The ground state's angular momentum in a quantum ring in a non-uniform field

The Hamiltonian H = (−i∇ − A)² acts on the continuum ring 1/2 < r < 1, with ∂ψ/∂r = 0 at r = 1/2 and ψ = 0 at r = 1. The field is B = 8 − 4r², in the hole too, so A_φ = 4r − r³. Which angular factor e^(imφ) has the lowest level E, and what is E?

Bounds are rounded outwards (lower ones down, upper ones up). Gaps come from the printed numbers.

The enclosed flux is Φ = 4r² − r⁴ quanta, and sector m has the potential (m − Φ)²/r². Since 0.9375 ≤ Φ ≤ 3, any m < 0 or m > 3 has a higher potential everywhere than the nearer of those two, and can't be lowest. Put r = 1/2 + ½x and call the radial function f(x). For f > 0 obeying the boundary conditions, a sector's lowest level lies within the range of Hf/f (Barta). When its numerator and denominator are expanded in x^j(1 − x)^(n − j), with n the larger degree, Hf/f is a weighted mean of the ratios of their coefficients. Numerical solutions suggest separating the sectors at 13.9.

m = 1: Hf = [−(256 + 512x + 256x²)f″ − (256 + 256x)f′ + (1 − 56x + 764x² + 568x³ − 122x⁴ − 136x⁵ − 4x⁶ + 8x⁷ + x⁸)f]/(64 + 128x + 64x²), with f′(0) = 0.
  f = (1 − x)(22 + 22x − 16x² − 5x³ + 7x⁴ − 2x⁵), f′ = −76x + 33x² + 48x³ − 45x⁴ + 12x⁵,
  Hf/f = (19478 + 59718x + 36296x² − 14349x³ − 7501x⁴ − 546x⁵ + 1492x⁶ + 5322x⁷ − 1048x⁸ − 794x⁹ + 188x¹⁰ + 59x¹¹ − 9x¹² − 2x¹³)/(1408 + 4224x + 3200x² − 960x³ − 1216x⁴ + 448x⁵ + 192x⁶ − 128x⁷).
The ratios are 19478/1408 ≈ 13.834, 312932/22528 ≈ 13.891, 2272196/163712 ≈ 13.879, 9897003/715712 ≈ 13.828, 28910019/2101184 ≈ 13.759, 59903676/4377280 ≈ 13.685, 90703792/6662336 ≈ 13.614, 101729536/7507520 ≈ 13.550, 84604160/6269120 ≈ 13.495, 51594240/3834944 ≈ 13.454, 22460160/1671872 ≈ 13.434, 6622464/492288 ≈ 13.452, 1188352/87808 ≈ 13.534, 98304/7168 ≈ 13.714, all below 13.9.

m = 0: Hf = [−(256 + 256x)f″ − 256f′ + (225 + 615x + 469x² − 29x³ − 125x⁴ − 11x⁵ + 7x⁶ + x⁷)f]/(64 + 64x).
  f = (1 − x)(3 + 3x − 2x²), f′ = −10x + 6x²,
  Hf/f = (3235 + 7128x + 2802x² + 90x³ − 1400x⁴ − 350x⁵ + 238x⁶ + 46x⁷ − 11x⁸ − 2x⁹)/(192 + 384x + 64x² − 128x³).
The ratios are 3235/192 ≈ 16.85, 36243/2112 ≈ 17.16, 176286/10048 ≈ 17.54, 491028/27200 ≈ 18.05, 864760/46272 ≈ 18.69, 998640/51392 ≈ 19.43, 755616/37312 ≈ 20.25, 360896/17088 ≈ 21.12, 98688/4480 ≈ 22.03, 11776/512 ≈ 23.00, all above 13.9.

m = 2: Hf = [−(256 + 512x + 256x²)f″ − (256 + 256x)f′ + (289 − 952x + 444x² + 696x³ − 90x⁴ − 136x⁵ − 4x⁶ + 8x⁷ + x⁸)f]/(64 + 128x + 64x²).
  f = (1 − x)(23 + 23x − 4x² − 19x³ + 11x⁴ − 2x⁵), f′ = −54x − 45x² + 120x³ − 65x⁴ + 12x⁵,
  Hf/f = (20471 + 63087x + 58584x² − 17959x³ + 2453x⁴ − 9036x⁵ − 9296x⁶ + 9114x⁷ + 425x⁸ − 1249x⁹ + 72x¹⁰ + 77x¹¹ − 5x¹² − 2x¹³)/(1472 + 4416x + 4160x² − 256x³ − 1984x⁴ + 64x⁵ + 448x⁶ − 128x⁷).
The ratios are 20471/1472 ≈ 13.907, 329210/23552 ≈ 13.978, 2412366/171968 ≈ 14.028, 10644913/757952 ≈ 14.044, 31560888/2248256 ≈ 14.038, 66445488/4737472 ≈ 14.026, 102277504/7295040 ≈ 14.020, 116612128/8312640 ≈ 14.028, 98514176/7011584 ≈ 14.050, 60914944/4325696 ≈ 14.082, 26801408/1898240 ≈ 14.119, 7948288/561408 ≈ 14.158, 1424896/100352 ≈ 14.199, 116736/8192 ≈ 14.250, all above 13.9.

m = 3: Hf = [−(256 + 512x + 256x²)f″ − (256 + 256x)f′ + (1089 − 1848x + 124x² + 824x³ − 58x⁴ − 136x⁵ − 4x⁶ + 8x⁷ + x⁸)f]/(64 + 128x + 64x²).
  f = (1 − x)(8 + 8x − x² − 3x³), f′ = −18x − 6x² + 12x³,
  Hf/f = (13320 + 15432x + 14303x² + 18453x³ + 11548x⁴ − 2748x⁵ − 3534x⁶ + 342x⁷ + 484x⁸ + 12x⁹ − 25x¹⁰ − 3x¹¹)/(512 + 1536x + 1472x² + 192x³ − 448x⁴ − 192x⁵).
The ratios are 13320/512 ≈ 26.02, 161952/7168 ≈ 22.59, 901223/44992 ≈ 20.03, 3039420/167040 ≈ 18.20, 6921520/407360 ≈ 16.99, 11190784/684800 ≈ 16.34, 13100736/809280 ≈ 16.19, 11075840/671872 ≈ 16.49, 6600192/383680 ≈ 17.20, 2628096/143360 ≈ 18.33, 626688/31488 ≈ 19.90, 67584/3072 ≈ 22.00, all above 13.9.

So the ground state has m = 1. Polynomials fitted to flatten Hf/f about the numerical energies, checked exactly, for it and for m = 2, which lies about 0.311 higher:
degree | E ≥ | E ≤ | m = 2 level ≥ | ≤ | E's gap/splitting | seconds
3 | 13.1 | 18.0 | 12.6 | 17.9 | 16 | 0.01
4 | 13.2 | 15.1 | 12.8 | 17.5 | 6.1 | 0.02
6 | 13.703 | 13.726 | 14.011 | 14.042 | 0.074 | 0.02
8 | 13.7147 | 13.7159 | 14.0244 | 14.0282 | 0.0039 | 0.03
11 | 13.7153118 | 13.7153183 | 14.026214 | 14.026252 | 2.1e-5 | 0.04
15 | 13.715315108 | 13.715315119 | 14.026233021 | 14.026233103 | 3.5e-8 | 0.07

The candidate sectors' lowest levels are about 18.340 (m = 0), 13.715 (m = 1), 14.026 (m = 2) and 19.078 (m = 3).

The lowest sector as B is scaled:
factor | m | lower | upper
0.3 | 0 | 13.3674 | 13.3675
0.55 | 1 | 13.0973 | 13.0974
0.85 | 1 | 13.2659 | 13.2660
1 | 1 | 13.7153 | 13.7154
1.1 | 2 | 13.7625 | 13.7626
So E is lower at factor 0.55 than at 0.3, although the field is stronger.